A particle in a floor plan of 16 rectangles

· · A B C D
E · · F · ·
G H I J · ·
K L · · · ·
M N O · · ·
P · · · · ·

The columns are 2, 2, 1, 4, 1 and 1 wide, and the rows, from the top, 4, 1, 2, 1, 2 and 1 high. Bound the lowest eigenvalue λ of the continuum −∇² in the lettered region, with ψ = 0 on its walls. Then bound the probabilities of some well-occupied rectangles.

Bounds, including those on probabilities, are rounded outwards (lower ones down, upper ones up). Gaps and the probabilities' ranges come from the printed bounds.

Enlarging the region lowers λ, so the enclosing 11×11 box gives λ ≥ π²(1/121 + 1/121) ≥ 0.1631. Rounding it into a disc of the same area 68 also lowers it (Faber–Krahn), so λ ≥ 2.4048²π/68 ≥ 0.2671. Along a wall-to-wall chord of length ℓ, the kinetic energy is at least π²/ℓ² per unit probability. Summed over the axis-parallel chords through a point, 1/ℓ² is 1/81 + 1/49 = 130/3969 in G and J; 1/49 + 1/49 = 2/49 in B; 1/81 + 1/25 = 106/2025 in H; 1/49 + 1/25 = 74/1225 in M; 1/25 + 1/25 = 2/25 in N; 1/49 + 1/16 = 65/784 in A, C, D, F and K; and no less in E, I, L, O and P. So λ ≥ 130π²/3969 ≥ 0.3232.

The inscribed 7×4 rectangle ABCD gives λ ≤ 65π²/784 ≤ 0.8183. A better trial state mixes the normalized ground states of two rectangles, each extended by zero: u₁ on ABCD (7×4, level 0.8183) and u₂ on BFJ (4×7, level 0.8183). Where they overlap, (∫uᵢuⱼ, ∫∇uᵢ·∇uⱼ) is (0.605, 0.244) for u₁u₂. These are rounded to the safe side, and ψ = u₁ + u₂ has ∫ψ² ≥ 3.21 and ∫|∇ψ|² ≤ 2.1246, so λ ≤ 0.6619.

Hersch's method gives each shared edge its own number p, and adds p∫ψ² over that edge to the energy on one side and −p∫ψ² on the other, which changes nothing in total. Each rectangle then separates into intervals with these Robin coefficients at their ends (∞ at walls), and λ is at least the lowest rectangle's level. The table gives each interval's two coefficients and its ground state, with rounded constants and coordinates measured within the rectangle, and adds up the exact levels, each rounded down.

rectangle | x ends: ground state | y ends: ground state | level ≥
A | (∞, −1.02): sinh(0.245x) | (∞, ∞): sin(πy/4) | −0.061 + 0.616 = 0.555
B | (1.02, 0.55): sin(0.491x + 0.45) | (0.36, ∞): sin(0.540(4−y)) | 0.241 + 0.291 = 0.532
C | (−0.55, 1.02): sinh(0.281(1−x) + 0.28) | (∞, ∞): sin(πy/4) | −0.079 + 0.616 = 0.537
D | (−1.02, ∞): sinh(0.245(1−x)) | (∞, ∞): sin(πy/4) | −0.061 + 0.616 = 0.555
E | (∞, ∞): sin(πx/2) | (−1.57, ∞): sinh(1.38(1−y)) | 2.467 − 1.918 = 0.549
F | (∞, ∞): sin(πx/4) | (0.44, −0.36): sinh(0.276y + 0.74) | 0.616 − 0.077 = 0.539
G | (∞, −0.19): sin(0.641x) | (−0.26, 1.57): sin(0.360(2−y) + 0.23) | 0.411 + 0.129 = 0.540
H | (0.19, −0.72): cosh(0.762x + 0.25) | (0.64, ∞): sin(1.06(2−y)) | −0.581 + 1.118 = 0.537
I | (0.72, −1.33): cosh(1.38x + 0.58) | (∞, ∞): sin(πy/2) | −1.915 + 2.467 = 0.552
J | (1.33, ∞): sin(0.669(4−x)) | (∞, −0.44): sin(0.296y) | 0.447 + 0.087 = 0.534
K | (∞, −0.55): sinh(0.277x) | (0.4, 0.26): cos(0.788y − 0.47) | −0.077 + 0.621 = 0.544
L | (0.55, ∞): sin(1.03(2−x)) | (0.41, −0.64): cosh(0.729y + 0.64) | 1.061 − 0.532 = 0.529
M | (∞, −0.05): sin(0.752x) | (1.57, −0.4): sinh(0.156y + 0.099) | 0.565 − 0.025 = 0.540
N | (0.05, 1.57): sin(0.633(2−x) + 0.38) | (∞, −0.41): sin(0.361y) | 0.400 + 0.130 = 0.530
O | (−1.57, ∞): sinh(1.38(1−x)) | (∞, ∞): sin(πy/2) | −1.918 + 2.467 = 0.549
P | (∞, ∞): sin(πx/2) | (∞, −1.57): sinh(1.38y) | 2.467 − 1.918 = 0.549

Hence λ ≥ 0.529, set by L. Subdividing tightens this. Each row below uses the optimal p on its grid for the lower bound, and Rayleigh–Ritz with piecewise biquadratic functions for the upper one. Graded parts grow as 1:3:5:… from both ends.

parts per side | numbers p | functions | lower | upper | gap/upper | time
1 | 17 | 35 | 0.534 | 0.595 | 10% | 9 ms
2 equal | 98 | 197 | 0.542 | 0.584 | 7.2% | 30 ms
4 equal | 452 | 905 | 0.558 | 0.579 | 3.6% | 60 ms
8 equal | 1928 | 3857 | 0.5673 | 0.5768 | 1.6% | 0.2 s
8 graded | 1928 | 3857 | 0.5717 | 0.5759 | 0.73% | 0.2 s
16 graded | 7952 | 15905 | 0.5744 | 0.5757 | 0.23% | 1.0 s

The certificate's 0.529 closes 82% of the gap between the chords' 0.3232 and the upper bound 0.5757.

Add a potential ±v where the ground state has probability P. As a trial state it gives λ(±v) ≤ λ ± vP, so with λ ≤ 0.5757, Hersch's lower bounds on λ(+v) and λ(−v) confine P.

place | v | λ(+v) ≥ | λ(−v) ≥ | proved range of P | best trial state
B | 0.1 | 0.6469 | 0.4973 | 71.2% to 78.4% | 75.1%
F | 0.2 | 0.5956 | 0.5467 | 9.9% to 14.5% | 12.1%
J | 0.2 | 0.5830 | 0.5607 | 3.6% to 7.5% | 5.4%
C | 0.2 | 0.5831 | 0.5617 | 3.7% to 7.0% | 5.3%